The order of the low levels of BHe⁵⁺ at R = 0.25 bohr

Two electrons move in the continuum around fixed nuclei: B and He are a distance R apart, where R = 0.25. In atomic units Ĥ = h₁ + h₂ + 1/r₁₂, with h = −∇²/2 − 5/r_B − 2/r_He. Energies omit the nuclear repulsion, 10/0.25 = 40. The point group is C∞v, of whose rotations about the z axis only multiples of 45° are used to sort the states. Levels are numbered 1¹Σ⁺, 2¹Σ⁺, … in each sector. How much of their order can be proved?

Bounds are rounded outwards (lower ones down, upper ones up). Gaps come from the printed numbers.

The states of h below −1.29 are counted by the eigenvalues above 1 of its Birman–Schwinger kernel. Expanding that in 1300 Sturmians, with a bound on the rest, shows that eigenvalue number 31 is at most 0.887, so there are only 30: 10×σ + 6×π + 3×δ + φ. Gaussian orbitals |i⟩ approximate those, and 5×σ + 3×π + δ more allow for correlation. Bounds on their residuals prove h ≥ Σ eᵢ|i⟩⟨i| − 1.29(1 − P), where P projects on all 43. These are the main ones used below, with their radius about the centre of charge, their mean inverse distance from each kind of centre (which shows where they sit) and their e:

orbital | √⟨r²⟩ | ⟨1/r_B⟩ | ⟨1/r_He⟩ | e
1σ | 0.302 | 5.42 | 3.94 | −19.673
2σ | 0.729 | 1.95 | 2.13 | −6.593
1π | 0.813 | 1.66 | 1.60 | −5.918
3σ | 1.03 | 1.52 | 1.31 | −5.464
4σ | 1.8 | 0.83 | 0.88 | −2.851
5σ | 1.6 | 0.79 | 0.80 | −2.745
2π | 1.6 | 0.78 | 0.79 | −2.733
1δ | 1.6 | 0.77 | 0.76 | −2.702
3π | 2.0 | 0.75 | 0.73 | −2.661
6σ | 2.2 | 0.71 | 0.64 | −2.521

Without repulsion a configuration has its bare energy, the sum of its e. A state with an electron outside P is only known to lie above −19.673 − 1.29 = −20.963, a ceiling on every bound from these orbitals. Bazley's projection restores part of the repulsion: by Cauchy–Schwarz, 1/r₁₂ is at least the operator that is (Q r₁₂ Q)⁻¹ on a set Q of configurations and 0 elsewhere, so that replacement lowers every level. Here Q holds all 1849 products, and the true Ĥ in the same space gives upper bounds (18 s). Each gap is relative to the level's distance below the one-electron ion at −19.670.

level | leading configuration (uncertified) | its bare energy | lower | upper | gap
1¹Σ⁺ | (1σ)² 99% | −19.673 − 19.673 = −39.346 | −36.164 | −35.956 | 1.3%
1³Σ⁺ | 1σ 2σ 98% | −19.673 − 6.593 = −26.266 | −24.765 | −24.745 | 0.39%
2¹Σ⁺ | 1σ 2σ 96% | −19.673 − 6.593 = −26.266 | −24.489 | −24.414 | 1.6%
1³Π | 1σ 1π 98% | −19.673 − 5.918 = −25.591 | −24.205 | −24.187 | 0.40%
1¹Π | 1σ 1π 96% | −19.673 − 5.918 = −25.591 | −24.040 | −23.990 | 1.2%
2³Σ⁺ | 1σ 3σ 98% | −19.673 − 5.464 = −25.137 | −24.014 | −24.002 | 0.28%
3¹Σ⁺ | 1σ 3σ 96% | −19.673 − 5.464 = −25.137 | −23.842 | −23.796 | 1.1%
3³Σ⁺ | 1σ 4σ 94% | −19.673 − 2.851 = −22.524 | −21.833 | −21.816 | 0.79%
4¹Σ⁺ | 1σ 4σ 90% | −19.673 − 2.851 = −22.524 | −21.773 | −21.735 | 1.8%
4³Σ⁺ | 1σ 5σ 95% | −19.673 − 2.745 = −22.418 | −21.704 | −21.676 | 1.4%
5¹Σ⁺ | 1σ 5σ 95% | −19.673 − 2.745 = −22.418 | −21.701 | −21.672 | 1.4%
2³Π | 1σ 2π 67% | −19.673 − 2.733 = −22.406 | −21.697 | −21.672 | 1.2%
2¹Π | 1σ 2π 95% | −19.673 − 2.733 = −22.406 | −21.694 | −21.666 | 1.4%
3³Π | 1σ 3π 66% | −19.673 − 2.661 = −22.334 | −21.681 | −21.664 | 0.85%
1³Δ | 1σ 1δ 96% | −19.673 − 2.702 = −22.375 | −21.676 | −21.650 | 1.3%
1¹Δ | 1σ 1δ 95% | −19.673 − 2.702 = −22.375 | −21.674 | −21.648 | 1.3%
3¹Π | 1σ 3π 90% | −19.673 − 2.661 = −22.334 | −21.640 | −21.612 | 1.4%
5³Σ⁺ | 1σ 6σ 95% | −19.673 − 2.521 = −22.194 | −21.622 | −21.607 | 0.77%

The same calculation puts every other level at −21.577 or above, so exactly 5·1 + 4·2 + 5·3 + 4·6 = 52 states lie lower, counting each level's spin and spatial degeneracy. The proved order is 1¹Σ⁺ < 1³Σ⁺ < 2¹Σ⁺ < 1³Π < {1¹Π, 2³Σ⁺} < 3¹Σ⁺ < 3³Σ⁺ < 4¹Σ⁺ < {4³Σ⁺, 5¹Σ⁺, 2³Π, 2¹Π, 3³Π, 1³Δ, 1¹Δ} < {3¹Π, 5³Σ⁺}, with chains of overlapping enclosures in braces. Within braces, 4³Σ⁺ lies below 1¹Δ.

Separate Temple–Lehmann bounds with correlated Gaussians narrow 1¹Σ⁺ to [−35.9638991, −35.9638876], 1³Σ⁺ to [−24.74905, −24.74755] and 1³Π to [−24.189366, −24.189020].

Where one configuration makes up at least half of both a triplet and a singlet of the same symmetry, the best of these enclosures test Hund's rule. The means are those of the pure configuration in each spin:

configuration | levels | ⟨r₁₂⟩ | ⟨1/r₁₂⟩ | singlet − triplet | lower level
1σ 2σ | 1³Σ⁺, 2¹Σ⁺ | 0.762, 0.682 | 1.58, 2.02 | [0.25855, 0.33505] | triplet
1σ 1π | 1³Π, 1¹Π | 0.823, 0.764 | 1.46, 1.74 | [0.149020, 0.199366] | triplet
1σ 3σ | 2³Σ⁺, 3¹Σ⁺ | 1.00, 0.985 | 1.17, 1.43 | [0.160, 0.218] | triplet
1σ 4σ | 3³Σ⁺, 4¹Σ⁺ | 1.74, 1.73 | 0.739, 0.836 | [0.043, 0.098] | triplet
1σ 5σ | 4³Σ⁺, 5¹Σ⁺ | 1.51, 1.51 | 0.783, 0.791 | [−0.025, 0.032] | undecided
1σ 2π | 2³Π, 2¹Π | 1.52, 1.52 | 0.777, 0.785 | [−0.022, 0.031] | undecided
1σ 3π | 3³Π, 3¹Π | 1.85, 1.84 | 0.697, 0.767 | [0.024, 0.069] | triplet
1σ 1δ | 1³Δ, 1¹Δ | 1.54, 1.54 | 0.764, 0.770 | [−0.024, 0.028] | undecided